Order of two Bloch levels at M in a hexagonal lattice with space group P3̄m1

A particle in the infinite continuum has H = −∇² + V, with

V = 0.1 C₁ − 0.2 C₂ + 0.1 C₃
C₁ = cos x + cos y + cos(x − y)
C₂ = cos z
C₃ = cos(x + z) + cos(y − z) + cos(x − y − z)

The coordinates are the phases bᵢ·r of the cell's reciprocal basis, so ∇² = ∂x² + ∂x∂y + ∂y² + 1.5∂z², with energies in units of ħ²b₁²/2m. Reciprocal vectors G = (h, j, l) have integer entries, and |G|² = h² + hj + j² + 1.5l².

At Bloch vector k = (1/2, 0, 0), sector A is even under (x, y, z) → (−x, −x + y, −z) and (x, x − y, z). Sector B is even under (x, x − y, z), and odd under (−x, −x + y, −z). Bound their lowest levels, E_A and E_B, and Δ = E_B − E_A.

Bounds are rounded outwards (lower ones down, upper ones up). Percentages and bounds on Δ come from the printed numbers.

Term by term V ≥ −(0.1×3 + 0.2×1 + 0.1×3) = −0.8, and subdividing the cell proves V ≥ v = −0.586.

Sector A has symmetrized waves of kinetic energy 0.25, 0.75, 1.75, …, of which twelve are needed.

function | kinetic energy t | mean square
f₁ = cos(x/2) | 0.25 | 1/2
f₂ = cos(x/2 − y) | 0.75 | 1/2
f₃ = cos(3x/2 − y) + cos(x/2 + y) | 1.75 | 1
f₄ = cos(x/2 + z) | 1.75 | 1/2
f₅ = cos(x/2 − z) | 1.75 | 1/2
f₆ = cos(3x/2) | 2.25 | 1/2
f₇ = cos(x/2 − y) cos z | 2.25 | 1/4
f₈ = cos(3x/2 − y + z) + cos(x/2 + y + z) | 3.25 | 1
f₉ = cos(3x/2 − y − z) + cos(x/2 + y − z) | 3.25 | 1
f₁₀ = cos(3x/2 − 2y) + cos(x/2 − 2y) | 3.25 | 1
f₁₁ = cos(3x/2 + z) | 3.75 | 1/2
f₁₂ = cos(3x/2 − 2y − z) + cos(x/2 − 2y + z) | 4.75 | 1

C₁f₁ = (1/2) f₁ + f₂ + (1/2) f₃ + (1/2) f₆
C₂f₁ = (1/2) f₄ + (1/2) f₅
C₃f₁ = (1/2) f₄ + f₇ + (1/2) f₉ + (1/2) f₁₁
Vf₁ = 0.05 f₁ + 0.1 f₂ + 0.05 f₃ − 0.05 f₄ − 0.1 f₅ + 0.05 f₆ + 0.1 f₇ + 0.05 f₉ + 0.05 f₁₁
C₁f₂ = f₁ + (1/2) f₃ + (1/2) f₁₀
C₂f₂ = f₇
C₃f₂ = f₅ + (1/2) f₈ + (1/2) f₁₂
Vf₂ = 0.1 f₁ + 0.05 f₃ + 0.1 f₅ − 0.2 f₇ + 0.05 f₈ + 0.05 f₁₀ + 0.05 f₁₂

So f₁ has energy θ = 0.25 + 0.05 = 0.3, and squared couplings (after normalization) w₂ = 0.1² = 0.01, w₃ = 0.05²×2 = 0.005, w₄ = 0.05² = 0.0025, w₅ = 0.1² = 0.01, w₆ = 0.05² = 0.0025, w₇ = 0.1²/2 = 0.005, w₉ = 0.05²×2 = 0.005 and w₁₁ = 0.05² = 0.0025. Orthogonal to f₁ and f₂, H ≥ t + v ≥ 1.75 − 0.586 = 1.164. So E = 0.245 is a lower bound if the Schur complement of H − E on f₁ and f₂ is nonnegative. Each other function lowers that by at most the product of its couplings over t + v − E, which leaves 1/2 × [[a, b], [b, c]], with
a = 0.055 − 0.0175/0.919 − 0.0075/1.419 − 0.005/2.419 − 0.0025/2.919 ≥ 0.0277
c = 0.505 − 0.015/0.919 − 0.02/1.419 − 0.01/2.419 − 0.005/3.919 ≥ 0.4691
|b| = |0.1 + 0.005/0.919 + 0.01/1.419| ≤ 0.1125
As a > 0 and ac ≥ b², E_A ≥ 0.245. From above, f₁ + u f₂ has energy (0.3 + 0.2 u + 0.75 u²)/(1 + u²), and u = −0.21 gives E_A ≤ 0.279.

Sector B starts at t = 0.25, 1.75, 1.75, …, of which twelve are needed.

function | t | mean square
g₁ = sin(x/2) | 0.25 | 1/2
g₂ = sin(3x/2 − y) + sin(x/2 + y) | 1.75 | 1
g₃ = sin(x/2 + z) | 1.75 | 1/2
g₄ = sin(x/2 − z) | 1.75 | 1/2
g₅ = sin(3x/2) | 2.25 | 1/2
g₆ = cos(x/2 − y) sin z | 2.25 | 1/4
g₇ = sin(3x/2 − y + z) + sin(x/2 + y + z) | 3.25 | 1
g₈ = sin(3x/2 − y − z) + sin(x/2 + y − z) | 3.25 | 1
g₉ = sin(3x/2 + z) | 3.75 | 1/2
g₁₀ = sin(x/2 + 2z) | 6.25 | 1/2
g₁₁ = cos(x/2 − y) sin 2z | 6.75 | 1/4
g₁₂ = sin(3x/2 + 2z) | 8.25 | 1/2

C₁g₁ = −(1/2) g₁ + (1/2) g₂ + (1/2) g₅
C₂g₁ = (1/2) g₃ + (1/2) g₄
C₃g₁ = −(1/2) g₃ + g₆ + (1/2) g₈ + (1/2) g₉
Vg₁ = −0.05 g₁ + 0.05 g₂ − 0.15 g₃ − 0.1 g₄ + 0.05 g₅ + 0.1 g₆ + 0.05 g₈ + 0.05 g₉
C₁g₃ = −(1/2) g₄ + g₆ + (1/2) g₇ + (1/2) g₉
C₂g₃ = (1/2) g₁ + (1/2) g₁₀
C₃g₃ = −(1/2) g₁ + (1/2) g₂ + g₁₁ + (1/2) g₁₂
Vg₃ = −0.15 g₁ + 0.05 g₂ − 0.05 g₄ + 0.1 g₆ + 0.05 g₇ + 0.05 g₉ − 0.1 g₁₀ + 0.1 g₁₁ + 0.05 g₁₂

Here θ = 0.25 − 0.05 = 0.2, and w₂ = 0.05²×2 = 0.005, w₃ = 0.15² = 0.0225, w₄ = 0.1² = 0.01, w₅ = 0.05² = 0.0025, w₆ = 0.1²/2 = 0.005, w₈ = 0.05²×2 = 0.005 and w₉ = 0.05² = 0.0025. Keeping g₁ and g₃, with E = 0.1601 below 1.75 − 0.586:
a = 0.0399 − 0.015/1.0039 − 0.0075/1.5039 − 0.005/2.5039 − 0.0025/3.0039 ≥ 0.01714
c = 1.5899 − 0.0075/1.0039 − 0.005/1.5039 − 0.005/2.5039 − 0.0025/3.0039 − 0.01/5.5039 − 0.005/6.0039 − 0.0025/7.5039 ≥ 1.57329
|b| = |−0.15 − 0.01/1.0039 − 0.005/1.5039 − 0.0025/3.0039| ≤ 0.16412
As a > 0 and ac ≥ b², E_B ≥ 0.1601. From above, g₁ + u g₃ has energy (0.2 − 0.3 u + 1.75 u²)/(1 + u²), and u = 0.096 gives E_B ≤ 0.1857.

So far −0.1189 ≤ Δ ≤ −0.0593, which already puts B lower. Now let P project on a sector's n functions of least kinetic energy, listed above or not. Ritz's upper bound ignores the rest. Schur's lower bound keeps the couplings to them, but lowers V to −0.586 among them. Aronszajn's lowers W = V + 0.586 ≥ 0 to WP(PWP)⁻¹PW, and also bounds the second level, which Temple's inequality needs.

sector | n | Ritz (upper) | Schur | Aronszajn | Temple | (upper − best lower)/splitting | time
A | 1 | 0.30 | 0.10 | 0.11 | −1.05 | 216% | 4 ms
A | 5 | 0.266 | 0.252 | 0.253 | 0.217 | 15% | 5 ms
A | 12 | 0.25598 | 0.25579 | 0.25580 | 0.25429 | 0.20% | 6 ms
A | 30 | 0.2558200 | 0.2558164 | 0.2558165 | 0.2557622 | 0.0040% | 7 ms
A | 70 | 0.25581673 | 0.25581672 | 0.25581672 | 0.25581665 | 1.1×10⁻⁵% | 15 ms
B | 1 | 0.200 | 0.155 | 0.158 | 0.145 | 48% | 5 ms
B | 4 | 0.1750 | 0.1658 | 0.1661 | 0.1621 | 10% | 4 ms
B | 9 | 0.1689 | 0.1676 | 0.1676 | 0.1663 | 1.5% | 6 ms
B | 20 | 0.167893 | 0.167847 | 0.167848 | 0.167699 | 0.051% | 6 ms
B | 46 | 0.16785111 | 0.16785100 | 0.16785100 | 0.16785035 | 0.00013% | 9 ms

Hence −0.08796573 ≤ Δ ≤ −0.08796561, and B is lower. Among all the levels at this k (uncertified), E_A is band 2 and E_B is band 1.

First-order perturbation theory gives Δ = −0.1. Second order gives 0.3 − 0.01/0.5 − 0.0175/1.5 − 0.0075/2 − 0.005/3 − 0.0025/3.5 ≈ 0.2622 for A, which is provably too high, by about 7.3% of |Δ|. For B it gives 0.2 − 0.0375/1.5 − 0.0075/2 − 0.005/3 − 0.0025/3.5 ≈ 0.1689, which is provably too high, by about 1.2% of |Δ|.

Against E_A ≈ 0.2558167, at n = 12 the Ritz value, 0.2559759, is 0.0001592 too high and the Schur bound, 0.2557968, is 0.0000199 too low. The omitted part of the state has mean kinetic energy 5.3 and mean potential −0.05 (uncertified), where the bound assumes −0.586. Giving every omitted function the least of their kinetic energies, 4.75, makes the Schur bound 0.2557668, which multiplies its error by 2.5. Using the floor −0.8 instead makes the Schur bound 0.2557875, which multiplies its error by 1.5.